Bose–Hubbard model on the square lattice at fixed chemical potential: moment bootstrap

Each site of the infinite square lattice holds any number of bosons, n = b†b. A site has 4 neighbours.
H = −Σ_⟨ij⟩ (b_i†b_j + h.c.) + (3/2) Σ n_i(n_i − 1).
Bound e, the lowest energy per site over all particle numbers.

Bounds and proved ranges are rounded outwards (lower ends down, upper ends up). Gaps come from the rounded bounds.

For a first lower bound, dropping (b_i − b_j)†(b_i − b_j) ≥ 0 from every bond leaves (3/2)n(n − 1) − 4n on each site. For n = 0, 1, 2, … this convex function starts 0, −4, −5, −3, 2, so e ≥ −5.

Trial states give the upper bounds −3.252 from a mean-field product with ⟨n⟩ = 1.56 and |⟨b⟩| = 1.21; −3.284 from a product of clusters of 4 sites.

The bootstrap works with the moments of a large periodic lattice's ground state, which stays a ground state when averaged over the space group, complex conjugation and the global phase. Let 1 be a neighbour of site 0, and average over the choices. Then
e = (3/2)⟨b†²b²⟩ − 4⟨b₀†b₁⟩.
Minimizing this under constraints that the ground state obeys gives a lower bound. For any operators O, the matrix ⟨O†O′⟩ is positive (positivity), and ⟨[H, O]⟩ = 0 (stationarity). As no O can lower the energy, the matrix G(O, O′) = ½⟨O†[H, O′] + O′†[H, O]⟩ is positive too (stability). For example,
G(b, b) = −3⟨b†²b²⟩ + 4⟨b₀†b₁⟩
G(b†, b†) = 6⟨n⟩ + 3⟨b†²b²⟩ − 4⟨b₀†b₁⟩
G(n, n) = 4⟨b₀†b₁⟩
G(b², b²) = −3⟨b†²b²⟩ − 6⟨b†³b³⟩ + 8⟨b₀†²b₀b₁⟩
G(b†b², b†b²) = −3⟨b†²b²⟩ − 9⟨b†³b³⟩ − 3⟨b†⁴b⁴⟩ + 8⟨b₀†²b₀b₁⟩ + 4⟨b₀†³b₀²b₁⟩
G(b†², b†²) = 6 + 48⟨n⟩ + 39⟨b†²b²⟩ + 6⟨b†³b³⟩ − 16⟨b₀†b₁⟩ − 8⟨b₀†²b₀b₁⟩
G(b, b†b²) = −3⟨b†²b²⟩ − 3⟨b†³b³⟩ + 4⟨b₀†²b₀b₁⟩

The first rung is positivity for the operators 1, b₀², b₀³, and b, b† and n on site 0 and its 4 neighbours. Later rungs add stationarity and stability, which grow with the moments in use, and these groups of operators with their adjoints (not counting any that the first rung has):
hops (8 operators): b_i†b_j, n_j on bonds at site 0
far (40 operators): b within three steps
two-step (28 operators): b_i†b_k for two-step paths that contain site 0
cubics (42 operators): b_i, n_i b_i, n_i b_j, b_i†b_j² on the hops' bonds
pairs (17 operators): b_i², b_i b_j there
quartics (25 operators): b_i†²b_i², b_i†²b_i b_j, n_i n_j there
integers: ⟨O†(n₀ − m)(n₀ − m − 1)O′⟩ is positive, for m = 0…3 and O of degree 2 or less
Each dual certificate is checked in interval arithmetic. Its residual is controlled by a priori bounds ⟨b†ᵏbᵏ⟩ ≤ 2.4, 3.2, 5.5, 11, … for k = 1, 2, …, which follow from G(bᵏ, bᵏ) ≥ 0.

Each row keeps the earlier constraints. Where there was a choice, the first column shows the gap that each candidate would leave, and the best was taken. Gaps to −3.284 are relative to the size of the best trial state's hopping energy, which is 5.86.
gap if added | added | moments | largest matrix | e ≥ | gap | seconds (other candidates excluded)
– | first rung | 9 | 6 | −5.042 | 30% | 0.03
– | stationarity and stability | 14 | 6 | −5.042 | 30% | 0.02
hops 6.4%, far 30%, two-step 13%, cubics 10%, pairs 30%, quartics 25%, integers 29% | hops | 51 | 14 | −3.657 | 6.4% | 0.04
far 6.4%, two-step 4.4%, cubics 4.5%, pairs 5.6%, quartics 4.4%, integers 6.4% | quartics | 124 | 39 | −3.541 | 4.4% | 0.1
far 4.3%, two-step 2.8%, cubics 3.9%, pairs 4.4%, integers 4.2% | two-step | 254 | 67 | −3.446 | 2.8% | 0.3
far 2.4%, cubics 2.6%, pairs 2.7%, integers 2.8% | far | 275 | 67 | −3.427 | 2.4% | 0.5
cubics 1.9%, pairs 2.4%, integers 2.4% | cubics | 580 | 67 | −3.395 | 1.9% | 2
pairs 1.9%, integers 1.9% | pairs | 580 | 67 | −3.395 | 1.9% | 2
– | integers | 592 | 67 | −3.395 | 1.9% | 2
The last rung has 66 stationarity equations. Its gap is 3.7% without stability, 2.6% without far, 2.6%* without quartics, 2.5% without two-step, 2.4% without cubics, 2.2% without hops and still 1.9% without any one of stationarity, integers or pairs. An asterisk means that the solver stalled short of the optimum, and the entry is the best that was certified with those constraints or some of them.

Some optimal moments of the first and last rungs follow. They are uncertified, and quantities at an optimum use their unrounded values. Extremizing a moment on the last rung, with the energy held below the best trial state's, proves a range for it. A dash marks a first-rung moment that isn't in e.
moment | first rung | last rung | proved range
⟨n⟩ | 1.83 | 1.58 | 1.49 to 1.65
⟨b†²b²⟩ | 1.53 | 1.73 | 1.52 to 1.87
⟨b₀†b₁⟩ | 1.83 | 1.50 | 1.39 to 1.55
⟨n₀n₁⟩ | – | 2.40 | 2.14 to 2.58
⟨b†³b³⟩ | – | 1.25 | 1.00 to 1.41
At the last optimum, G(b, b†b²)² ≤ G(b, b) G(b†b², b†b²) reads 1.15² ≤ 0.805 × 4.11. The density is strictly between 1 and 2, which excludes a Mott insulator of integer filling. Maximizing e under the same constraints, with no trial state, gives e ≤ −0.424. In all, −3.395 ≤ e ≤ −3.284. Fitted to the last rung's moments, the operator A ≈ b₀ + 0.29n₀b₀ − 0.34 Σ_j b_j + 0.022n₀ Σ_j b_j − 0.026 Σ_j n_j b_j has ⟨A†A⟩ = 0.00077 before rounding, against 1.6 for its first term alone, so its square is a nearly tight constraint.

With stationarity, stability, hops, quartics and two-step added, at other chemical potentials:
coefficient of Σ n | e ≥ | trial state's e | ⟨n⟩
3/2 | −1.46 | −1.33 | 0.76 to 1.17
3/4 | −2.35 | −2.21 | 1.01 to 1.45
−3/4 | −4.74 | −4.56 | 1.55 to 1.98
−3/2 | −6.24 | −6.03 | 1.82 to 2.25